Lehmann's bounds on two ¹Σ⁺ levels of LiHeH₂⁵⁺ (line, R = 1.25 bohr)

Two electrons move in the continuum around fixed nuclei: He, H(1), Li and H(2) lie on a line in that order, with spacing R, where R = 1.25. In atomic units Ĥ = h₁ + h₂ + 1/r₁₂, with h = −∇²/2 − 2/r_He − 1/r_H(1) − 3/r_Li − 1/r_H(2). Energies omit the nuclear repulsion, 2/1.25 + 2·3/1.25 + 1/2.5 + 6/2.5 + 2/3.75 ≈ 9.733. The point group is C∞v, of whose rotations about the z axis only multiples of 45° are used to sort the states. In the sector ¹Σ⁺ (totally symmetric), the levels are E₀ ≤ E₁ ≤ …, with each multiplet counted once. Enclose the lowest few together.

Energy bounds are rounded outwards (lower ones and ρ down, upper ones up), and certified gaps are rounded up. The height above E₀ and its percentage come from the printed bounds.

The states of h below −1.16 are counted by the eigenvalues above 1 of its Birman–Schwinger kernel. Expanding that in 2024 Sturmians, with a bound on the rest, shows that eigenvalue number 29 is at most 0.978, so there are only 28: 10×σ + 5×π + 3×δ + φ. Gaussian orbitals |i⟩ approximate those, and 2×π + 4×σ more allow for correlation. Bounds on their residuals prove h ≥ Σ eᵢ|i⟩⟨i| − 1.16(1 − P), where P projects on all 36. These are the main ones used below, with their radius about the centre of charge, their mean inverse distance from each kind of centre (which shows where they sit) and their e:

orbital | √⟨r²⟩ | ⟨1/r_He⟩ | ⟨1/r_H(1)⟩ | ⟨1/r_Li⟩ | ⟨1/r_H(2)⟩ | e
1σ | 0.902 | 0.41 | 0.83 | 2.99 | 0.79 | −6.915
2σ | 1.55 | 1.56 | 1.21 | 0.60 | 0.35 | −4.534
3σ | 1.63 | 1.05 | 0.99 | 0.81 | 0.73 | −3.603
4σ | 1.95 | 0.52 | 0.63 | 1.00 | 1.05 | −3.114
5σ | 2.2 | 0.47 | 0.73 | 0.57 | 0.56 | −2.317
6σ | 2.6 | 0.63 | 0.48 | 0.46 | 0.41 | −1.878

Without repulsion a configuration has its bare energy, the sum of its e. A state with an electron outside P is only known to lie above −6.915 − 1.16 = −8.075, a ceiling on every bound from these orbitals. Bazley's projection restores part of the repulsion: by Cauchy–Schwarz, 1/r₁₂ is at least the operator that is (Q r₁₂ Q)⁻¹ on a set Q of configurations and 0 elsewhere, so that replacement lowers every level.

Alone in Q, a configuration is lifted by 1/⟨r₁₂⟩, which is less than its true ⟨1/r₁₂⟩, while the others stay at their bare energies. The lowest few are:

sector | configuration | bare | ⟨r₁₂⟩ | bare + 1/⟨r₁₂⟩ | ⟨1/r₁₂⟩
¹Σ⁺ | (1σ)² | −6.915 − 6.915 = −13.830 | 0.7344 | −12.47 | 1.86
¹Σ⁺ | 1σ 2σ | −6.915 − 4.534 = −11.449 | 2.057 | −10.96 | 0.608
¹Σ⁺ | 1σ 3σ | −6.915 − 3.603 = −10.518 | 1.677 | −9.92 | 0.856
¹Σ⁺ | 1σ 4σ | −6.915 − 3.114 = −10.029 | 1.641 | −9.42 | 0.907
¹Σ⁺ | 1σ 5σ | −6.915 − 2.317 = −9.232 | 2.148 | −8.77 | 0.572
¹Σ⁺ | (2σ)² | −4.534 − 4.534 = −9.068 | 1.281 | −8.29 | 1.07
¹Σ⁺ | 1σ 6σ | −6.915 − 1.878 = −8.793 | 2.761 | −8.43 | 0.459

That projection supplies a ρ ≤ Eₙ. Take the lowest n Ritz functions ψ of K correlated Gaussians, with upper bounds λ and residuals r = (Ĥ − λ)ψ. If their matrix of (Ĥ − x)(Ĥ − ρ) has k negative eigenvalues, then at least k levels lie between x and ρ, so Eₙ₋ₖ > x. That is Lehmann's bound. Even with half its kinetic energy, h is certified to stay above −13.1. So with T the electrons' kinetic energy and any s > 0, Ĥ + c ≥ (T + s)/2 for c = 26.2 + s/2. Dividing the product by Ĥ + c gives a weighted bound, in which (ρ + c)μ takes the place of ‖r‖² when x is near λ, for a certified μ ≥ 2⟨r|(T + s)⁻¹|r⟩. For comparison, "one by one" estimates the gap from applying that to single functions from the top down, each taking as its ρ the better of the result for the level above and Bazley's bound on it.

¹Σ⁺ has 14·15/2 (σ⊗σ) + 7·8/2 (π⊗π) + 3·4/2 (δ⊗δ) + 1·2/2 (φ⊗φ) = 140 configurations. With Q made from the lowest orbitals:

orbitals | size of Q | E₀ ≥ | E₁ ≥ | E₂ ≥
1 | 1 | −12.469 | −11.449 | −10.518
2 | 3 | −12.460 | −10.952 | −10.518
3 | 6 | −12.454 | −10.930 | −10.029
4 | 10 | −12.404 | −10.923 | −9.830
8 | 13 | −12.397 | −10.923 | −9.829
12 | 25 | −12.394 | −10.919 | −9.821
18 | 47 | −12.376 | −10.917 | −9.790
28 | 77 | −12.374 | −10.916 | −9.782
32 | 106 | −12.352 | −10.913 | −9.750
36 | 140 | −12.261 | −10.908 | −9.735

Take n = 2, ρ = −9.735, s = 5 and c = 28.7. In brackets is each Ritz value's gap to its weighted lower bound, with both rounded outwards:

K | λ₀ | λ₁ | seconds
8 | −12.031 (1.844) | −10.764 (2.518) | 0.1
16 | −12.098 (0.393) | −10.848 (1.160) | 0.3
32 | −12.115 (0.085) | −10.881 (0.250) | 0.7
64 | −12.119 (0.018) | −10.887 (0.043) | 2.0
128 | −12.1199 (0.0016) | −10.8883 (0.0047) | 7.2
256 | −12.12000 (0.00013) | −10.88841 (0.00047) | 30

At K = 256, the certified gaps compare with the estimates from the matrix's diagonal alone:

level | ‖r‖²/(ρ − λ) | unweighted gap | μ(ρ + c)/(ρ − λ) | weighted gap | one by one
E₀ | 0.633/2.38500 ≈ 0.27 | 0.27 | 1.52×10⁻⁵·18.965/2.38500 ≈ 0.00012 | 0.00013 | 0.00022
E₁ | 0.584/1.15341 ≈ 0.51 | 0.51 | 2.79×10⁻⁵·18.965/1.15341 ≈ 0.00046 | 0.00047 | 0.00046

level | leading configurations (uncertified) | best enclosure | height above E₀
E₀ | (1σ)² 96% | [−12.12013, −12.12000] | —
E₁ | 1σ 2σ 94% | [−10.88888, −10.88841] | [1.23112, 1.23172] (±0.024%)